Intermediate Hamiltonians for a Coulomb potential with an exponential well in two dimensions

In the continuum in two dimensions, H = −½∇² + V(r) in atomic units, with V(r) = −1/r − 2e^(−0.25r). Bound the lowest level E with m = 0 and with |m| = 1, by splitting off a solvable Coulomb Hamiltonian H₀ and projecting the rest on N functions. Errors, in brackets, are relative to the binding energy.

Bounds are rounded outwards (lower ones down, upper ones up), and the Sturmians' κ and Z in the safe direction. Errors come from the printed numbers.

Write H = H₀ + W with W > 0. By Cauchy–Schwarz, W ≥ Σ|i⟩(B⁻¹)ᵢⱼ⟨j| for any N functions, where Bᵢⱼ = ⟨i|1/W|j⟩. Bazley takes H₀'s lowest eigenstates, so the levels are bounded below by those of an N×N matrix, but capped at the first level of H₀ that is left out. Ritz's upper bound uses ⟨i|W|j⟩ in place of B⁻¹. Integrals and eigenvalues are enclosed in interval arithmetic, and errors are measured from the middle of a validated node count's interval. The tables give that matrix's lowest eigenvalue, the cap, and the resulting bounds.

For m = 0, −3.7783959 < E < −3.7783957, and the next level is between −1.310 and −1.309. The base potential −4.2/r leaves W = 3.2/r − 2e^(−0.25r). H₀'s levels begin −35.28, −3.92 and −1.4112, and its first two reduced radial functions are √r e^(−42r/5) and (1 − 28r/5)√r e^(−14r/5). In the first, ⟨1/W⟩ ≈ 0.0417604, whose inverse 23.9461 replaces ⟨W⟩ = 150636864/2907025 ≈ 51.8182. For N = 2, with normalized functions, B ≈ [[0.0417604, −0.0171079], [−0.0171079, 0.532917]] and B⁻¹ ≈ [[24.2653, 0.778972], [0.778972, 1.90147]].
N | matrix's lowest | cap | lower | Ritz | lower, next level
1 | −11.334 | −3.92 | −11.34 (200%) | 16.6 (539%) | −3.92 (199%)
2 | −11.082 | −1.4112 | −11.09 (194%) | −2.69 (29%) | −1.96 (50%)
3 | −11.0401 | −0.72 | −11.05 (192%) | −2.69 (29%) | −1.84 (41%)
4 | −11.017 | −98/225 | −11.02 (192%) | −2.69 (29%) | −1.81 (38%)
6 | −10.999 | −882/4225 | −11.00 (191%) | −2.69 (29%) | −1.79 (37%)

Bound Coulomb states are not complete, but the Sturmians Sₙ, which are √r e^(−κr) times Laguerre polynomials orthonormal in the weight 1/r, are. With a base −Z/r, they make H₀ + ½κ² diagonal, with entries κ(n + 0.5) − Z for n = 0, 1, …. Projecting W on Sₙ/r then proves E ≥ −½κ² if that diagonal plus B⁻¹ is positive, and no omitted entry is negative. Any Z ≥ 4 keeps W positive, and Z is taken about as large as the omitted entries allow. The Ritz column uses its own κ, at which −½κ² is its result. For N = 1, κ = 2.8 and Z = 4.2 give the entries −2.8 and 0, and B⁻¹ ≈ 2.83341 lifts the first to 0.033. For N = 2, κ = 2.748973 and Z = 6.8 give the entries −5.4255135, −2.6765405 and 0.0724325. Then B ≈ [[0.183540569, −0.0113681704], [−0.0113681704, 0.206594696]], and the sum [[0.04150613, 0.3008306], [0.3008306, 2.180408]] has determinant 1.2×10⁻⁶.
N | κ | Z | lower | Sturmian Ritz | time
1 | 2.8 | 4.2 | −3.92 (3.7%) | −3.59 (5.0%) | 40 ms
2 | 2.748973 | 6.8 | −3.778427 (0.00083%) | −3.7767 (0.045%) | 60 ms
From below, one Sturmian beats the best result with six bound states.

For |m| = 1, −1.44164815 < E < −1.44164813, and the next level is between −0.7609 and −0.7608. With the base −4.2/r, H₀'s levels begin −3.92, −1.4112 and −0.72, and its first two reduced radial functions are r^(3/2) e^(−14r/5) and (1 − 28r/25)r^(3/2) e^(−42r/25). In the first, ⟨1/W⟩ ≈ 0.424841, whose inverse 2.35382 replaces ⟨W⟩ ≈ 4.29392. For N = 2, with normalized functions, B ≈ [[0.424841, −0.375479], [−0.375479, 4.22842]] and B⁻¹ ≈ [[2.55429, 0.226818], [0.226818, 0.256636]].
N | matrix's lowest | cap | lower | Ritz | lower, next level
1 | −1.566 | −1.4112 | −1.57 (8.9%) | 0.38 (126%) | −1.412 (86%)
2 | −1.5103 | −0.72 | −1.511 (4.8%) | −1.414 (1.9%) | −1.010 (33%)
3 | −1.5006 | −98/225 | −1.501 (4.1%) | −1.417 (1.7%) | −0.912 (20%)
4 | −1.4973 | −882/3025 | −1.498 (3.9%) | −1.418 (1.6%) | −0.874 (15%)
6 | −1.4951 | −0.1568 | −1.496 (3.8%) | −1.419 (1.6%) | −0.851 (12%)

The deeper base −12/r, tuned for N = 6, has the levels −32, −11.52 and −288/49. In its lowest state, ⟨1/W⟩ ≈ 0.0239801, whose inverse 41.7012 replaces ⟨W⟩ ≈ 56.7869. For N = 2, with normalized functions, B ≈ [[0.02398013, −0.009492112], [−0.009492112, 0.07797953]] and B⁻¹ ≈ [[43.8122, 5.33307], [5.33307, 13.4730]].
N | matrix's lowest | cap | lower | Ritz | lower, next level
1 | 9.70 | −11.52 | −11.6 (705%) | 24.8 (1820%) | −11.6 (1420%)
2 | −0.380 | −288/49 | −5.88 (308%) | 0.20 (114%) | −5.88 (673%)
3 | −1.3623 | −32/9 | −3.56 (147%) | −1.29 (11%) | −3.56 (368%)
4 | −1.442640 | −288/121 | −2.39 (66%) | −1.4380 (0.25%) | −2.39 (214%)
6 | −1.44345 | −1.28 | −1.4435 (0.13%) | −1.4400 (0.11%) | −1.280 (68%)
The cap sets the lower bound on E at N = 1, 2, 3 and 4.

With Sturmians, the entries are κ(n + 1.5) − Z. For N = 1, κ = 1.7028 and Z = 4.25 give the entries −1.6958 and 0.007, and B⁻¹ ≈ 1.69598 lifts the first to 0.00018. For N = 2, κ = 1.69817 and Z = 5.9 give the entries −3.352745, −1.654575 and 0.043595. Then B ≈ [[0.28811511, −0.051258968], [−0.051258968, 0.34544843]], and the sum [[0.2122016, 0.5289805], [0.5289805, 1.318705]] has determinant 0.000011.
N | κ | Z | lower | Sturmian Ritz | time
1 | 1.7028 | 4.25 | −1.4498 (0.57%) | −1.26 (13%) | 40 ms
2 | 1.69817 | 5.9 | −1.44190 (0.017%) | −1.4373 (0.30%) | 80 ms
3 | 1.69803 | 7.6 | −1.4416530 (0.00034%) | −1.44139 (0.018%) | 0.1 s
From below, two Sturmians beat the best result with six bound states.